Ground-state positivity for the transverse-field Ising model on a star with five arms

Each site has a spin ½ with Pauli matrices X, Y, Z, and a string is a product of these. Without a trial state, bound ⟨O⟩ from below in every ground state, for
  (a) H = 4Z₁Z₂ + 4Z₁Z₃ + 4Z₁Z₄ + 4Z₁Z₅ + 4Z₁Z₆ − 3X₁ − 2X₂ − 2X₃ − 2X₄ − 2X₅ − 2X₆
    O = −Z₁Z₃
  (b) H = −4Z₁Z₂ − 4Z₁Z₃ − 4Z₁Z₄ − 4Z₁Z₅ − 4Z₁Z₆ − 4X₁ − X₂ − X₃ − 4X₄ − X₅ − X₆
    O = X₄
  (c) H = −2Z₁Z₂ − 2Z₁Z₃ − 2Z₁Z₄ − 2Z₁Z₅ − 2Z₁Z₆ − 5X₁ − 5X₂ − 5X₃ − 5X₄ − 5X₅ − 5X₆
    O = Z₁Z₅
  (d) H = −2Z₁Z₂ − 4Z₁Z₃ − 2Z₁Z₄ − 2Z₁Z₅ − 4Z₁Z₆ − 2X₁ − 2X₂ − 3X₃ − 2X₄ − 2X₅ − 3X₆
    O = Z₁Z₃

Lower bounds are rounded down. Percentages come from the rounded numbers as printed.

(a) No operator A can lower a ground state's energy E₀, so ⟨A†[H, A]⟩ = ⟨A†(H − E₀)A⟩ ≥ 0. Write Re for the Hermitian part. Squares have nonnegative means in any state. A commutator with H has mean 0 in any eigenstate. Take
  A₁ = 3X₃ − 2iZ₁Y₃
    [H, A₁] = 24iZ₁Y₃ − 16X₃ + 12Y₁Y₃ − 8Z₁Z₃
    Re(A₁†[H, A₁]) = −96 − 104Z₁Z₃ + 24X₁ + 16X₃
  A₂ = 10 − 9X₁ − 3X₃ + 8iY₁Z₃
    A₂†A₂ = 254 − 180X₁ − 60X₃ + 54X₁X₃ + 144Z₁Z₃ − 48Y₁Y₃
  i[H, Z₁Y₃]/2 = 4X₃ − 3Y₁Y₃ + 2Z₁Z₃, whose mean is 0
Let W = 8Re(A₁†[H, A₁]) + A₂†A₂ − 16(i[H, Z₁Y₃]/2), and compare it with O term by term:
operator | coefficient in W | in 720·O
Z₁Z₃ | 8·(−104) + 144 − 16·2 = −720 | −720
X₁ | 8·24 − 180 = 12 | 0
X₃ | 8·16 − 60 − 16·4 = 4 | 0
X₁X₃ | 54 | 0
Y₁Y₃ | −48 − 16·(−3) = 0 | 0
1 | 8·(−96) + 254 = −514 | 0
So 720·O = W + 514 − 12X₁ − 4X₃ − 54X₁X₃. As ⟨W⟩ ≥ 0 and no string's mean exceeds 1 in size, ⟨O⟩ ≥ (514 − 12 − 4 − 54)/720 = 37/60 ≥ 0.6166.

Numerically (uncertified) the mean is 0.865, of which the bound proves 71%.

(b) Take
  A₁ = 2Y₄ + 3iZ₄
    [H, A₁] = 16iZ₁X₄ − 16iZ₄ − 24Y₄
    Re(A₁†[H, A₁]) = −96 + 32Z₁Z₄ + 104X₄
  A₂ = 5Z₄ − 4iY₄ − 4Z₁
    A₂†A₂ = 57 − 40X₄ − 40Z₁Z₄
Let W = 5Re(A₁†[H, A₁]) + 4A₂†A₂:
operator | in W | in 360·O
X₄ | 5·104 + 4·(−40) = 360 | 360
Z₁Z₄ | 5·32 + 4·(−40) = 0 | 0
1 | 5·(−96) + 4·57 = −252 | 0
So 360·O = W + 252. As ⟨W⟩ ≥ 0, ⟨O⟩ ≥ 7/10 = 0.7.

Numerically the mean is 0.720, of which the bound proves 97%.

(c) Take
  A₁ = 5X₅ + iZ₁Y₅
    [H, A₁] = −20iZ₁Y₅ − 4X₅ − 10Y₁Y₅ + 10Z₁Z₅
    Re(A₁†[H, A₁]) = −40 + 104Z₁Z₅ + 10X₁ + 10X₅
Let W = 7Re(A₁†[H, A₁]):
operator | in W | in 728·O
Z₁Z₅ | 7·104 = 728 | 728
X₁ | 7·10 = 70 | 0
X₅ | 7·10 = 70 | 0
1 | 7·(−40) = −280 | 0
So 728·O = W + 280 − 70X₁ − 70X₅. Thus ⟨O⟩ ≥ (280 − 70 − 70)/728 = 5/26 ≥ 0.1923.

Numerically the mean is 0.211, of which the bound proves 91%.

(d) Take
  A₁ = 7Y₃ − 4iZ₁X₃ + 6iZ₃
    [H, A₁] = 56iZ₁X₃ − 68Y₃ + 16Y₁X₃ − 42iZ₃
    Re(A₁†[H, A₁]) = −952 + 664Z₁Z₃ + 64X₁ + 702X₃ + 96Y₁Y₃
  A₂ = 8Z₁Z₃ − 5X₁ − 2iY₁Z₃ − 7iZ₁Y₃
    A₂†A₂ = 142 − 32X₁ − 112X₃ − 20Z₁Z₃ + 70Y₁Y₃ + 28X₁X₃
  i[H, Z₁Y₃]/2 = −4X₃ − 2Y₁Y₃ + 3Z₁Z₃, whose mean is 0
Let W = Re(A₁†[H, A₁]) + 2A₂†A₂ + 118(i[H, Z₁Y₃]/2):
operator | in W | in 978·O
Z₁Z₃ | 664 + 2·(−20) + 118·3 = 978 | 978
X₁ | 64 + 2·(−32) = 0 | 0
X₃ | 702 + 2·(−112) + 118·(−4) = 6 | 0
Y₁Y₃ | 96 + 2·70 + 118·(−2) = 0 | 0
X₁X₃ | 2·28 = 56 | 0
1 | −952 + 2·142 = −668 | 0
So 978·O = W + 668 − 6X₃ − 56X₁X₃. Thus ⟨O⟩ ≥ (668 − 6 − 56)/978 = 101/163 ≥ 0.6196.

Numerically the mean is 0.738, of which the bound proves 84%.